Weighted clusters for the spin-1 Heisenberg model in a field on the J₁–J₂ triangular lattice, J = (1, 1), h = 8

Spins 1 sit on the infinite J₁–J₂ triangular lattice. Its 2D cell has one site (A), and A(1,0) is A shifted by (1,0) cells. Each cell's six bonds form two symmetry classes:
class 1, J₁ = 1: A–A(1,0), A–A(0,1), A–A(1,−1) (first neighbours, making a connected net)
class 2, J₂ = 1: A–A(1,1), A–A(2,−1), A–A(1,−2) (second neighbours, making separate nets)
H = Σ J Sᵢ·Sⱼ − h Σ Sᶻᵢ counts each bond once, with h = 8 and ħ = 1. Bound the ground-state energy per site, e.

Bounds are rounded outwards (lower ones down, upper ones up), and a tiny safety margin can shift even round values. Unless stated otherwise, gaps and percentages come from the printed numbers.

Let c₁, c₂ be the means of ⟨S·S⟩ over each class and m that of ⟨Sᶻ⟩ over the sites. Then e = 3c₁ + 3c₂ − 8m. Let each bond take the field (2/3)|J| from each end. One bond has S·S = −2, −1, 1 at total spin 0, 1, 2, and its lowest levels there are −2, −5/3, −1/3. Term by term, e ≥ −6 × 2 = −12.0000.

Any state bounds e from above. These repeat a unit along the given cell vectors, perhaps with commuting or disjoint gates on top, so that interval arithmetic can evaluate them on the infinite lattice.
optimized unit | repeated by | e ≤
two unentangled spins | (1,0) (1,−2) | −4 + 10⁻⁶
two spins with 12 commuting gates exp(−iθSᶻSᶻ), one a bond, in local axes | (1,0) (1,−2) | −4.1828
one 10-site cluster | (4,−2) (1,2) | −4.1155
one 10-site and one 8-site cluster joined by six 3-site gates | (4,−2) (1,4) | −4.1600

For Anderson's cluster bound, spread one cell's total couplings, 3 for c₁, 3 for c₂ and −8 for m, over the matching terms in a cluster, to make an operator W. Averaged over its symmetry copies, ⟨W⟩ = e in the ground state, so e ≥ λ for its lowest eigenvalue λ. The weights can be tuned, and other terms added with weights that cancel over equivalent places, since neither changes that average. These are five of 30 clusters tried with tuned weights, each the best trade-off of bound and simplicity in its size range, except III, picked as a weaker contrast:
I, a tetrahedron: A, A(1,0), A(0,−1), A(−1,1)
II, A with four of its twelve neighbours: A, A(−1,0), A(0,−1), A(−1,1), A(1,0)
III, a class-2 triangle with three of its 22 neighbours: A, A(1,1), A(−1,2), A(1,0), A(−1,1), A(0,2)
IV, A with six of its twelve neighbours: A, A(−1,0), A(0,−1), A(−1,1), A(1,0), A(−1,−1), A(−2,1)
V, a triangle with six of its 19 neighbours: A, A(1,0), A(0,−1), A(1,−1), A(−1,1), A(−1,0), A(0,1), A(2,0), A(0,−2)

The table has certified lower bounds on e, with the number of free weights in brackets. The gap is from a row's best bound to the best trial state's energy, relative to that energy's magnitude, 4.1828.
cluster | sites | bonds by class | equal weights | tuned weights | added one- and two-site terms | added three-site terms | gap | seconds
I | 4 | 3+3 | −5.0001 | −5.0001 (1) | −5.0001 (3) | none free | 20% | 0.4
II | 5 | 6+3 | −6.0229 | −4.9901 (7) | −4.9670 (32) | −4.9192 (72) | 18% | 1
III | 6 | 6+6 | −5.6667 | none free | none free | none free | 35% | 0.3
IV | 7 | 10+6 | −5.5984 | −4.8655 (12) | −4.8310 (63) | −4.7631 (235) | 14% | 45
V | 9 | 14+10 | −5.3899 | −4.6412 (17) | not run | not run | 11% | 21
On V, tuned weights close 62% of the gap from −5.3899. The 5 sites of II beat the 6 of III by 0.7475.

Number the sites of IV from 1 to 7. Each row's terms share its weight evenly.
for | terms | equal weight | mean in a ground state of that W | tuned weight
c₁ | 1–2 | 0.3 | −0.855 | 0.459
c₁ | 1–3, 1–4 | 0.6 | −0.219 | 0.935
c₁ | 1–5 | 0.3 | −1.037 | 0.367
c₁ | 2–3, 2–4 | 0.6 | 0.147 | 0.258
c₁ | 2–6, 2–7 | 0.6 | 0.770 | 0.752
c₁ | 3–6, 4–7 | 0.6 | −0.547 | 0.229
c₂ | 1–6, 1–7 | 1 | −1.208 | 1.201
c₂ | 3–4 | 0.5 | −1.650 | 0.444
c₂ | 3–5, 4–5 | 1 | 0.147 | 0.844
c₂ | 6–7 | 0.5 | 0.384 | 0.511
m | 1 | −8/7 | −0.686 | −1.996
m | 2 | −8/7 | 0.993 | −0.861
m | 3, 4 | −16/7 | 0.141 | −2.051
m | 5 | −8/7 | 0.967 | −0.809
m | 6, 7 | −16/7 | 0.723 | −2.283
Equal weights let m be −0.686 on site 1 but 0.993 on the equivalent site 2. Tuning gives these two terms the weights −2.0 and −0.86, and both means become 0.428 in a mixture of the tuned W's lowest states. For total Sᶻ = 2, 3, 4, 5, 6, W's lowest levels are −4.8652, −4.8657, −4.8660, −4.6859, −3.6642, and no other sector goes below the least of them. With these rounded weights, interval Cholesky factorization proves W ≥ −4.8661, so e ≥ −4.8661. The table's −4.8655 comes from a separate certificate, with the weights tuned to seven decimals.

That optimum still tells apart operators that the lattice makes equivalent. Added terms equalize the sets (a), (b) and (c) in turn, each the best of up to four tried, using 18 of the 51 further free weights.
set | added terms | mean just before its turn | weight
(a) | Sᶻ₁(Sᶻ₂)² | 0.368 | −0.084
(a) | (Sᶻ₁)²Sᶻ₂ | 0.310 | 0.013
(a) | Sᶻ₁(Sᶻ₃)², Sᶻ₁(Sᶻ₄)² | 0.386 | 0.164
(a) | (Sᶻ₁)²Sᶻ₃, (Sᶻ₁)²Sᶻ₄ | 0.353 | −0.016
(a) | Sᶻ₁(Sᶻ₅)² | 0.328 | 0.114
(a) | (Sᶻ₁)²Sᶻ₅ | 0.313 | −0.019
(a) | Sᶻ₂(Sᶻ₃)², Sᶻ₂(Sᶻ₄)² | 0.292 | 0.009
(a) | (Sᶻ₂)²Sᶻ₃, (Sᶻ₂)²Sᶻ₄ | 0.340 | −0.156
(a) | Sᶻ₂(Sᶻ₆)², Sᶻ₂(Sᶻ₇)² | 0.413 | 0.129
(a) | (Sᶻ₂)²Sᶻ₆, (Sᶻ₂)²Sᶻ₇ | 0.350 | −0.115
(a) | Sᶻ₃(Sᶻ₆)², Sᶻ₄(Sᶻ₇)² | 0.267 | 0.075
(a) | (Sᶻ₃)²Sᶻ₆, (Sᶻ₄)²Sᶻ₇ | 0.248 | −0.114
(b) | Sᶻ₂(Sᶻ₅)² | 0.324 | 0.048
(b) | (Sᶻ₂)²Sᶻ₅ | 0.323 | −0.064
(b) | Sᶻ₃(Sᶻ₇)², Sᶻ₄(Sᶻ₆)² | 0.303 | 0.133
(b) | (Sᶻ₄)²Sᶻ₆, (Sᶻ₃)²Sᶻ₇ | 0.280 | −0.117
(c) | (Sᶻ₁)² | 0.736 | 0.032
(c) | (Sᶻ₂)² | 0.735 | 0.223
(c) | (Sᶻ₃)², (Sᶻ₄)² | 0.722 | −0.027
(c) | (Sᶻ₅)² | 0.700 | −0.08
(c) | (Sᶻ₆)², (Sᶻ₇)² | 0.699 | −0.148
The 15 earlier weights are now 0.455, 0.949, 0.378, 0.292, 0.688, 0.238, 1.118, 0.477, 0.937, 0.468, −2.077, −0.989, −2.237, −0.868, −1.829. With this rounding, W ≥ −4.8421, so e ≥ −4.8421, a gain of 0.024. With unrounded weights, the three steps bring 76%, 6% and 18% of the gain. The table's −4.8310 comes from a separate certificate, with all 63 free weights tuned to seven decimals.

The best lower bound is the table's entry for V with tuned weights, whose certificate isn't printed. So −4.6412 ≤ e ≤ −4.1828, which is 0.1828 to 0.6412 below the unentangled state's −4.
uncertified mean | optimum of cluster V | best trial state | difference × coefficient in e
c₁ | −0.0897 | −0.0610 | 0.0861
c₂ | −0.2766 | −0.0759 | 0.6021
m | 0.4428 | 0.4715 | −0.2296
The last column adds up to 0.4586, which differs from cluster V's gap of 0.4584 owing to rounding.

Retuning cluster IV, without added terms, at other values of h gives these bounds, beside its uncertified means:
h | e ≥ | c₁ | c₂ | m
2 | −3.3952 | −0.34 | −0.72 | 0.11
4 | −3.6991 | −0.30 | −0.70 | 0.17
6 | −4.1512 | −0.25 | −0.58 | 0.28
10 | −5.7832 | −0.03 | −0.28 | 0.49
12 | −6.9420 | 0.17 | 0.03 | 0.63
16 | −10.0001 | 0.67 | 0.67 | 0.88
Used as a trial state at another h, the original ground state has energy e + (−m)(h − 8), which can't be below that row's bound. Since e ≤ −4.1828, h = 12 gives m ≤ (−6.9420 + 4.1828)/(−4) ≤ 0.690 and h = 2 gives m ≥ (−3.3952 + 4.1828)/6 ≥ 0.131.